Thermal correlation of the spin-½ XXZ model on the diamond chain with cross bonds at T = 12

The infinite diamond chain with cross bonds has sites A, B and C in each cell (x). The bonds are A–B, A–B(−1), A–C, A–C(−1), B–C and their translates, where a bare letter means cell 0. Each site has Pauli matrices X, Y, Z, and H is the sum of −XᵢXⱼ − YᵢYⱼ + 2 ZᵢZⱼ over bonds. Bound ⟨Z₁Z₂⟩, where spin 1 is on A and spin 2 is on B, in any equilibrium state at temperature T = 12 that has all of H's symmetries.

Bounds are rounded outwards (lower ones down, upper ones up), unless marked "about". Gaps come from the printed numbers.

In equilibrium no local operator a can lower the free energy, which gives the energy–entropy balance ⟨a†[H,a]⟩/T ≥ ⟨a†a⟩ ln(⟨a†a⟩/⟨aa†⟩). The right side is convex, and so at least its tangent (1 + t)⟨a†a⟩ − c⟨aa†⟩ whenever c ≥ eᵗ.

Number the nearby sites 3 = B(−1), 4 = C, 5 = C(−1), 6 = A(1). Then [H, X₁] = 2iZ₁Y₂ + 4iY₁Z₂ + 2iZ₁Y₃ + 4iY₁Z₃ + 2iZ₁Y₄ + 4iY₁Z₄ + 2iZ₁Y₅ + 4iY₁Z₅ and [H, Z₁] = 2iY₁X₂ − 2iX₁Y₂ + 2iY₁X₃ − 2iX₁Y₃ + 2iY₁X₄ − 2iX₁Y₄ + 2iY₁X₅ − 2iX₁Y₅, and so on. Symmetry, with complex conjugation, reduces the averages needed below to m₁ = ⟨Z₁Z₂⟩, m₂ = ⟨X₁X₂⟩, m₃ = ⟨X₂X₄⟩, m₄ = ⟨Z₂Z₄⟩, m₅ = ⟨Z₁Z₆⟩, m₆ = ⟨X₁X₆⟩, m₇ = ⟨Z₂Z₃⟩, m₈ = ⟨Z₂Z₅⟩, m₉ = ⟨X₂X₃⟩ and m₁₀ = ⟨X₂X₅⟩. Each inequality is scaled to whole numbers.

For a lower bound:
a = X₂ + iZ₁Y₂ has ⟨a†a⟩ = 2 − 2m₁, ⟨aa†⟩ = 2 + 2m₁ and ⟨a†[H,a]⟩ = 8 − 8m₁ + 24m₂ + 4m₃ − 8m₄ + 8m₅, and with t = 1, c = 11/4 gives 13 + 53m₁ + 12m₂ + 2m₃ − 4m₄ + 4m₅ ≥ 0.
a = X₂ + X₁ + iY₁Z₂ + iZ₁Y₂ has ⟨a†a⟩ = 4 − 4m₁ + 8m₂, ⟨aa†⟩ = 4 + 4m₁ and ⟨a†[H,a]⟩ = 24 − 48m₁ + 88m₂ + 16m₃ + 8m₅ + 8m₆ + 8m₇ + 8m₈ + 8m₉ + 8m₁₀, and with t = 1, c = 11/4 gives 15 + 45m₁ − 26m₂ + 4m₃ + 2m₅ + 2m₆ + 2m₇ + 2m₈ + 2m₉ + 2m₁₀ ≥ 0.
The positive operator (1 + Z₂Z₄)(1 + Z₁Z₄) gives 1 + 2m₁ + m₄ ≥ 0.
The positive operator (1 − X₂X₄)(1 − Y₂Y₄) gives 1 − 2m₃ − m₄ ≥ 0.
Added with weights 7, 3, 39, 13, these make 188 + 584m₁ + 6m₂ − 2m₄ + 34m₅ + 6m₆ + 6m₇ + 6m₈ + 6m₉ + 6m₁₀ ≥ 0. As no m exceeds 1 in size, m₁ ≥ −65/146, about −0.445.

For an upper bound:
a = X₁ has ⟨a†a⟩ = 1, ⟨aa†⟩ = 1 and ⟨a†[H,a]⟩ = −16m₁ + 8m₂, and with t = 0, c = 1 gives −2m₁ + m₂ ≥ 0.
a = X₁X₂ + Y₁Y₂ has ⟨a†a⟩ = 2 − 2m₁, ⟨aa†⟩ = 2 − 2m₁ and ⟨a†[H,a]⟩ = −24m₁ + 16m₂ + 4m₃ + 8m₅ + 8m₇ + 8m₈, and with t = 0, c = 1 gives −6m₁ + 4m₂ + m₃ + 2m₅ + 2m₇ + 2m₈ ≥ 0.
a = X₂ − X₁ + iY₁Z₂ − iZ₁Y₂ has ⟨a†a⟩ = 4 + 4m₁, ⟨aa†⟩ = 4 − 4m₁ − 8m₂ and ⟨a†[H,a]⟩ = −8 − 48m₁ + 32m₂ + 8m₃ − 16m₄ − 8m₅ − 8m₇ − 8m₈, and with t = 1/4, c = 9/7 gives −11 − 297m₁ − 160m₂ + 14m₃ − 28m₄ − 14m₅ − 14m₇ − 14m₈ ≥ 0.
Added with weights 126, 7, 1, these make −11 − 591m₁ − 6m₂ + 21m₃ − 28m₄ ≥ 0. As no m exceeds 1 in size, m₁ ≤ 44/591, about 0.074.

Imposing this for every a on k connected sites, at 12 equally spaced t up to ±1.1, with stationarity and positive density matrices on k + 1 sites, is a semidefinite program. Gaps are relative to the size of a 14-site cluster's uncertified −0.15.
k | shapes of k sites | unknown averages | m₁ ≥ | m₁ ≤ | gap | time
1 | 2 | 4 | −1.000 | 0.203 | 802% | 0.2 s
2 | 2 | 10 | −0.354 | −0.046 | 205% | 0.3 s
3 | 4 | 52 | −0.223 | −0.085 | 92% | 3 s

At k = 3, the range is [−0.873, 1.000] without the balance inequalities, [−0.519, −0.083] with only the negative t, [−0.223, −0.078] with only the positive t, and [−0.231, −0.082] with four t up to ±0.9. Leaving out stationarity changes neither end by as much as 0.001. At other temperatures, with the t spaced to suit, it is [−0.045, −0.035] at T = 48, [−0.098, −0.061] at T = 24, [−0.475, −0.082] at T = 6 and [−0.719, −0.042] at T = 3.